Density-matrix bounds for HPO⁻ as O–P–H bends, (7e, 6o)

The model geometry is Cs, with these bond lengths in Å: P–O 1.56; P–H 1.52. Angle: H–P–O 107°. From there the angle O–P–H is set to θ = 90°, 105°, 120°, 135°, 150° and 165°. At each point H is the Coulomb Hamiltonian of 7 electrons in the 6 natural orbitals of a ²A″ CASSCF/cc-pVDZ solution, with 9 inner orbitals (8 a′, 1 a″) kept full. This finite model is defined by its integrals in double precision, and its lower bounds say nothing about the continuum.

Orbitals at 105° (Cs labels; main atomic weights):
1 (a″): π(P–O); O 2p 62%, P 3p 37%
2 (a′): σ(P–H); H 1s 42%, P 3p 42%
3 (a′): σ(P–O); O 2p 56%, P 3p 26%
4 (a″): π*(P–O); P 3p 62%, O 2p 35%
5 (a′): σ*(P–O, P–H); P 3p 39%, O 2p 18%, P 3s 16%
6 (a′): σ*(P–H); P 3p 54%, H 1s 25%, non-valence 11%

E(θ) is H's lowest doublet eigenvalue, in millihartree (mEh) from −416.138 hartree. The correlation energy will mean its depth below Φ, the high-spin determinant of these orbitals with most weight in that state. How do the lower bounds hold up along this path, and what do they prove about its shape?

Energy bounds are rounded outwards (lower ones down, upper ones up). The gaps and percentages that follow come from the printed numbers.

⟨H⟩ is linear in the one- and two-electron density matrices (the moments), so its minimum under conditions that every state obeys is a lower bound, here certified in interval arithmetic. The minimizing moments are called the optimum. With annihilators a, occupations n = a†a and their total N, ⟨B†B⟩ ≥ 0 for any linear combination B of monomials aa (D), a†a† (Q) or a†a (G). For aaa (T1) or a†aa (T2), the three-electron terms cancel in ⟨B†B + BB†⟩ ≥ 0. With S_z = S = 1/2, the sum rules are ⟨X(N↑ − 4)⟩ = ⟨X(N↓ − 3)⟩ = ⟨XS₊⟩ = 0 for X = 1 or a†a.

Full CI gives the trial state Ψ (²A″), which is numerically exact, so the gaps below are the lower bounds' own slack.
θ | natural occupations | weight of Φ | correlation energy | E ≤
90° | 1.98 1.97 1.97 1.01 0.03 0.03 | 0.96 | 51.0 | −40.124
105° | 1.99 1.98 1.97 1.01 0.03 0.02 | 0.97 | 49.2 | −49.037
120° | 1.99 1.98 1.97 1.01 0.04 0.02 | 0.96 | 50.5 | −41.913
135° | 1.98 1.97 1.96 1.02 0.06 0.02 | 0.96 | 54.7 | −21.315
150° | 1.98 1.97 1.94 1.02 0.08 0.02 | 0.94 | 61.0 | 11.390
165° | 1.97 1.96 1.92 1.02 0.10 0.02 | 0.93 | 69.0 | 54.761

Lower bounds, with each gap as a share of the correlation energy:
θ | DQ | DQG | DQG+T1 | DQG+T1+T2
90° | −104.7 (127%) | −41.454 (2.6%) | −40.470 (0.68%) | −40.138 (0.027%)
105° | −104.6 (113%) | −50.260 (2.5%) | −49.209 (0.35%) | −49.044 (0.014%)
120° | −97.1 (109%) | −43.509 (3.2%) | −42.220 (0.61%) | −41.922 (0.018%)
135° | −83.2 (113%) | −23.288 (3.6%) | −21.814 (0.91%) | −21.330 (0.027%)
150° | −63.8 (123%) | 9.04 (3.9%) | 10.662 (1.2%) | 11.367 (0.038%)
165° | −41.0 (139%) | 52.02 (4.0%) | 53.714 (1.5%) | 54.727 (0.049%)
mean seconds | 0.1 | 0.2 | 0.4 | 2.1

Next is the DQG optimum, uncertified. An eigenvalue is the least value of a condition's mean square over B with coefficients of norm 1 (– if above −10⁻⁵).
θ | DQG gap | largest difference from Ψ's occupations | T1 eigenvalue | T2 eigenvalue | gap closed by T1
90° | 1.330 | 0.0022 | −0.0020 | −0.0029 | 74%
105° | 1.223 | 0.0017 | −0.0017 | −0.0026 | 86%
120° | 1.596 | 0.0026 | −0.0021 | −0.0039 | 81%
135° | 1.973 | 0.0035 | −0.0028 | −0.0058 | 75%
150° | 2.35 | 0.0043 | −0.0035 | −0.0068 | 69%
165° | 2.741 | 0.0064 | −0.0047 | −0.0074 | 62%

At 105°, Ψ has the leading weights |222100⟩ 0.966, |121210⟩ 0.0088, |211111⟩ 0.0048 (digits are occupations of that point's natural orbitals, in order). The DQG optimum violates T1, for example on orbitals 1 [π(P–O)], 2 [σ(P–H)] and 4 [π*(P–O)]. For B = a₄↓a₂↓a₁↓ (braces are anticommutators), {B†, B} = n₁↓n₂↓n₄↓ + (1−n₁↓)(1−n₂↓)(1−n₄↓) = 1 − n₁↓ − n₂↓ − n₄↓ + n₁↓n₂↓ + n₁↓n₄↓ + n₂↓n₄↓ has the mean 0.0003 in Ψ, but −0.0010 in that optimum. Alone, this inequality gives E ≥ −50.245, closing 1.2% of the gap.

That optimum also violates T2, for example on orbitals 1 [π(P–O)], 4 [π*(P–O)] and 5 [σ*(P–O, P–H)]. For B = a†₅↓a₄↓a₁↓, {B†, B} = n₁↓n₄↓(1−n₅↓) + (1−n₁↓)(1−n₄↓)n₅↓ = n₅↓ + n₁↓n₄↓ − n₁↓n₅↓ − n₄↓n₅↓ has the mean 0.0010 in Ψ, but −0.0005 in that optimum. Alone, this inequality gives E ≥ −50.254, closing 0.5% of the gap.

At 165°, where the DQG gap is largest in mEh, Ψ has the leading weights |222100⟩ 0.928, |220120⟩ 0.023, |121210⟩ 0.021. The DQG optimum violates T1, for example on orbitals 1 [π(P–O)], 2 [σ(P–H)] and 4 [π*(P–O)]. For B = a₄↓a₂↓a₁↓, {B†, B} = n₁↓n₂↓n₄↓ + (1−n₁↓)(1−n₂↓)(1−n₄↓) = 1 − n₁↓ − n₂↓ − n₄↓ + n₁↓n₂↓ + n₁↓n₄↓ + n₂↓n₄↓ has the mean 0.0008 in Ψ, but −0.0020 in that optimum. Alone, this inequality gives E ≥ 52.07, closing 1.8% of the gap.

That optimum also violates T2, for example on orbitals 1 [π(P–O)], 3 [mixed], 4 [π*(P–O)], 5 [mixed] and 6 [σ*(P–O, P–H)]. Take B₁ = a†₁↓a₆↑a₃↑ and B₂ = a†₄↓a₆↑a₅↑.
rounded mean of | Ψ | DQG
{B₁†, B₁} = (1−n₁↓)n₃↑n₆↑ + n₁↓(1−n₃↑)(1−n₆↑) = n₁↓ − n₁↓n₃↑ − n₁↓n₆↑ + n₃↑n₆↑ | 0.0253 | 0.0256
{B₂†, B₂} = (1−n₄↓)n₅↑n₆↑ + n₄↓(1−n₅↑)(1−n₆↑) | 0.0086 | 0.0071
{B₁†, B₂} = [n₆↑ + (1−n₆↑)]a†₃↑a†₄↓a₅↑a₁↓ = a†₃↑a†₄↓a₅↑a₁↓ | 0.0142 | 0.0158
In the last column the cross term's size exceeds the Cauchy–Schwarz limit √(0.0256×0.0071) = 0.0135. For B = B₁ − 2B₂, ⟨B†B + BB†⟩ = 0.0256 + 4×0.0071 − 4×0.0158 = −0.0092, against 0.0029 in Ψ. Alone, this 2×2 block gives E ≥ 52.07, closing 1.8% of the gap.

One point's lower bound and another's upper bound enclose E(165°) − E(105°), which the trial energies put at 103.798.
conditions | at least | at most | width over that
DQG | 52.02 − (−49.037) = 101.057 | 54.761 − (−50.260) = 105.021 | 3.8%
DQG+T1 | 53.714 − (−49.037) = 102.751 | 54.761 − (−49.209) = 103.97 | 1.2%
DQG+T1+T2 | 54.727 − (−49.037) = 103.764 | 54.761 − (−49.044) = 103.805 | 0.039%
DQG proves that 105° is the lowest of these points in this orbital space, whereas DQ cannot rule out 90°, 120°, 135° or 150°.